A particle in a polyomino of 19 squares

· · · · A · ·
· · · · B C D
· · E F G H I
· · J K L M N
O P Q R S · ·

A to S are unit squares. Bound the lowest eigenvalue λ of the continuum −∇² in the lettered region, with ψ = 0 on its walls. Is the five-point finite-difference eigenvalue a bound here?

Bounds are rounded outwards (lower ones down, upper ones up). Gaps and percentages come from the printed bounds.

Enlarging the region lowers λ, so the enclosing 7×5 box gives λ ≥ π²(1/49 + 1/25) ≥ 0.5962. Rounding it into a disc of the same area 19 also lowers it (Faber–Krahn), so λ ≥ 2.4048²π/19 ≥ 0.9562. Along a wall-to-wall chord of length ℓ, the kinetic energy is at least π²/ℓ² per unit probability. Summed over the axis-parallel chords through a point, 1/ℓ² is 1/25 + 1/25 = 2/25 in G, L and S; 1/25 + 1/9 = 34/225 in B, E, F, H, I, J, K, M, N, Q and R; 1/9 + 1/9 = 2/9 in C and D; 1/25 + 1 = 26/25 in A, O and P. So λ ≥ 2π²/25 ≥ 0.7895.

The inscribed 3×3 rectangle BCDGHILMN gives λ ≤ 2π²/9 ≤ 2.194. A better trial state mixes the normalized ground states of three rectangles, each extended by zero: u₁ on BCDGHILMN (3×3, level 2.194), u₂ on EFGJKLQRS (3×3, level 2.194) and u₃ on EFGHIJKLMN (5×2, level 2.863). Where they overlap, (∫uᵢuⱼ, ∫∇uᵢ·∇uⱼ) is (0.0663, −0.288) for u₁u₂; (0.593, 0.886) for u₁u₃ and u₂u₃. These are rounded to the safe side, and ψ = 10u₁ + 10u₂ + 3u₃ has ∫ψ² ≥ 293.42 and ∫|∇ψ|² ≤ 513.287, so λ ≤ 1.750.

Hersch's method gives each shared edge its own number p, and adds p∫ψ² over that edge to the energy on one side and −p∫ψ² on the other, which changes nothing in total. Each square then separates into intervals with these Robin coefficients at their ends (∞ at walls), and λ is at least the lowest square's level. The table gives each interval's two coefficients and its ground state, with rounded constants and coordinates measured within the square, and adds up the exact levels, each rounded down.

square | x ends: ground state | y ends: ground state | level ≥
A | (∞, ∞): sin(πx) | (−2.91, ∞): sinh(2.89(1−y)) | 9.869 − 8.365 = 1.504
B | (∞, 0.1): sin(1.63x) | (−1.21, 2.91): sinh(1.09(1−y) + 0.39) | 2.663 − 1.194 = 1.469
C | (−0.1, 0.82): cos(0.715x + 0.14) | (−0.66, ∞): sin(0.976(1−y)) | 0.510 + 0.953 = 1.463
D | (−0.82, ∞): sin(0.722(1−x)) | (−0.66, ∞): sin(0.976(1−y)) | 0.520 + 0.953 = 1.473
E | (∞, −0.88): sin(0.593x) | (−0.59, ∞): sin(1.06(1−y)) | 0.351 + 1.133 = 1.484
F | (0.88, −0.63): sinh(0.530x + 0.70) | (−0.33, ∞): sin(1.33(1−y)) | −0.282 + 1.761 = 1.479
G | (0.63, 0.08): cos(0.781x − 0.68) | (0.01, 1.21): cos(0.928y − 0.011) | 0.609 + 0.860 = 1.469
H | (−0.08, 0.88): cos(0.756x + 0.11) | (0.33, 0.66): cos(0.945y − 0.34) | 0.571 + 0.893 = 1.464
I | (−0.88, ∞): sin(0.593(1−x)) | (0.6, 0.66): cos(1.07y − 0.51) | 0.351 + 1.137 = 1.488
J | (∞, −0.82): sin(0.722x) | (0.46, 0.59): cos(0.980y − 0.44) | 0.520 + 0.961 = 1.481
K | (0.82, −0.07): cos(0.742x − 0.84) | (0.7, 0.33): cos(0.961y − 0.63) | 0.549 + 0.922 = 1.471
L | (0.07, 0.63): cos(0.774x − 0.090) | (1.29, −0.01): cos(0.934y − 0.94) | 0.598 + 0.871 = 1.469
M | (−0.63, 0.87): sinh(0.534(1−x) + 0.72) | (∞, −0.33): sin(1.33y) | −0.286 + 1.761 = 1.475
N | (−0.87, ∞): sin(0.616(1−x)) | (∞, −0.6): sin(1.05y) | 0.380 + 1.108 = 1.488
O | (∞, −2.91): sinh(2.89x) | (∞, ∞): sin(πy) | −8.365 + 9.869 = 1.504
P | (2.91, −2.89): sinh(2.89x + 2.8) | (∞, ∞): sin(πy) | −8.352 + 9.869 = 1.517
Q | (2.89, −0.73): sin(0.171x + 0.059) | (∞, −0.46): sin(1.21y) | 0.029 + 1.455 = 1.484
R | (0.73, 0.04): cos(0.794x − 0.74) | (∞, −0.7): sin(0.921y) | 0.630 + 0.847 = 1.477
S | (−0.04, ∞): sin(1.54(1−x)) | (∞, −1.29): sinh(0.960y) | 2.386 − 0.923 = 1.463

Hence λ ≥ 1.463, set by C and S. Subdividing tightens this. Each row below uses the optimal p on its grid for the lower bound, and Rayleigh–Ritz with piecewise biquadratic functions for the upper one. Graded parts grow as 1:3:5:… from both ends.

parts per side | numbers p | functions | lower | upper | gap/upper | time
1 | 26 | 53 | 1.472 | 1.603 | 8.2% | 8 ms
2 equal | 128 | 257 | 1.526 | 1.591 | 4.1% | 20 ms
4 equal | 560 | 1121 | 1.557 | 1.586 | 1.8% | 50 ms
8 equal | 2336 | 4673 | 1.571 | 1.584 | 0.82% | 0.2 s
8 graded | 2336 | 4673 | 1.5758 | 1.5829 | 0.45% | 0.2 s
16 graded | 9536 | 19073 | 1.5806 | 1.5827 | 0.13% | 1.2 s

The certificate's 1.463 closes 81% of the gap between Faber–Krahn's 0.9562 and the upper bound 1.5827.

On a box, the five-point Laplacian always underestimates λ. On this region it gives, in floating point:

spacing | inner points | eigenvalue | verdict
1/2 | 53 | 1.6337 | too high
1/3 | 136 | 1.6169 | too high
1/4 | 257 | 1.6077 | too high
1/6 | 613 | 1.5982 | too high
1/8 | 1121 | 1.5936 | too high
1/12 | 2593 | 1.5893 | too high
1/16 | 4673 | 1.5872 | too high
1/24 | 10657 | 1.5854 | too high

So it is not a lower bound here.